Thermal magnetization of the spin-½ transverse-field Ising ferromagnet on the kagome lattice at T = 5

The infinite kagome lattice has sites A, B and C in each cell (x,y). The bonds are A–B, A–B(−1,0), A–C, A–C(0,−1), B–C, B–C(1,−1) and their translates, where a bare letter means cell 0. Each site has Pauli matrices X, Y, Z, and H is the sum of −XᵢXⱼ over bonds and −(1/2) Zᵢ over sites. Bound ⟨Z₁⟩, where spin 1 is on A, in any equilibrium state at temperature T = 5 that has all of H's symmetries.

Bounds are rounded outwards (lower ones down, upper ones up), unless marked "about". Gaps come from the printed numbers.

In equilibrium no local operator a can lower the free energy, which gives the energy–entropy balance ⟨a†[H,a]⟩/T ≥ ⟨a†a⟩ ln(⟨a†a⟩/⟨aa†⟩). The right side is convex, and so at least its tangent (1 + t)⟨a†a⟩ − c⟨aa†⟩ whenever c ≥ eᵗ.

Number the nearby sites 2 = B, 3 = B(−1,0), 4 = C, 5 = C(0,−1), 6 = A(1,0), 7 = C(1,−1). Then [H, X₁] = −iY₁ and [H, Z₁] = 2iY₁X₂ + 2iY₁X₃ + 2iY₁X₄ + 2iY₁X₅, and so on. Symmetry, with complex conjugation, reduces the averages needed below to m₁ = ⟨Z₁⟩, m₂ = ⟨X₁X₂⟩, m₃ = ⟨Y₁Y₂⟩, m₄ = ⟨Z₁X₂X₃⟩, m₅ = ⟨X₁X₂Z₄⟩, m₆ = ⟨Z₁X₂X₅⟩, m₇ = ⟨X₂X₃⟩ and m₈ = ⟨X₂X₅⟩. Each inequality is scaled to whole numbers.

For a lower bound:
a = X₁X₂ has ⟨a†a⟩ = 1, ⟨aa†⟩ = 1 and ⟨a†[H,a]⟩ = 2m₁, and with t = 0, c = 1 gives m₁ ≥ 0.
So m₁ ≥ 0.

For an upper bound:
a = X₂ − iY₂ has ⟨a†a⟩ = 2 + 2m₁, ⟨aa†⟩ = 2 − 2m₁ and ⟨a†[H,a]⟩ = 2 + 2m₁ + 8m₂, and with t = 1/2, c = 5/3 gives 11 − 89m₁ + 24m₂ ≥ 0.
a = X₂ − iY₂ − X₁Z₂ has ⟨a†a⟩ = 3 + 2m₁ + 2m₂, ⟨aa†⟩ = 3 − 2m₁ − 2m₂ and ⟨a†[H,a]⟩ = 6 + 5m₁ + 21m₂ + m₃ + 2m₄ + 2m₅ + 2m₆ + 4m₇ + 4m₈, and with t = 1, c = 11/4 gives 69 − 170m₁ − 106m₂ + 4m₃ + 8m₄ + 8m₅ + 8m₆ + 16m₇ + 16m₈ ≥ 0.
Stationarity, ⟨[H, X₁Y₂]⟩ = 0, gives −2m₁ + m₂ − m₃ − 2m₄ − 2m₅ − 2m₆ = 0.
Added with weights 9, 2, 8, these make 237 − 1157m₁ + 12m₂ + 32m₇ + 32m₈ ≥ 0. As no m exceeds 1 in size, m₁ ≤ 313/1157, about 0.271.

Imposing this for every a on k connected sites, at 12 equally spaced t up to ±1.1, with stationarity and positive density matrices on k + 1 sites, is a semidefinite program. Gaps are relative to the last interval's midpoint, 0.0995.
k | shapes of k sites | unknown averages | m₁ ≥ | m₁ ≤ | gap | time
1 | 1 | 4 | 0.034 | 0.218 | 185% | 0.08 s
2 | 1 | 23 | 0.062 | 0.155 | 93% | 0.2 s
3 | 3 | 139 | 0.072 | 0.127 | 55% | 4 s

At k = 3, the range is [−0.859, 0.801] without the balance inequalities, [0.072, 0.197] with only the negative t, [0.059, 0.127] with only the positive t, and [0.059, 0.132] with four t up to ±0.9. Leaving out stationarity gives [0.067, 0.130]. At other temperatures, with the t spaced to suit, it is [0.023, 0.027] at T = 20, [0.043, 0.058] at T = 10, [0.099, 0.266] at T = 5/2 and [0.112, 0.471] at T = 5/4.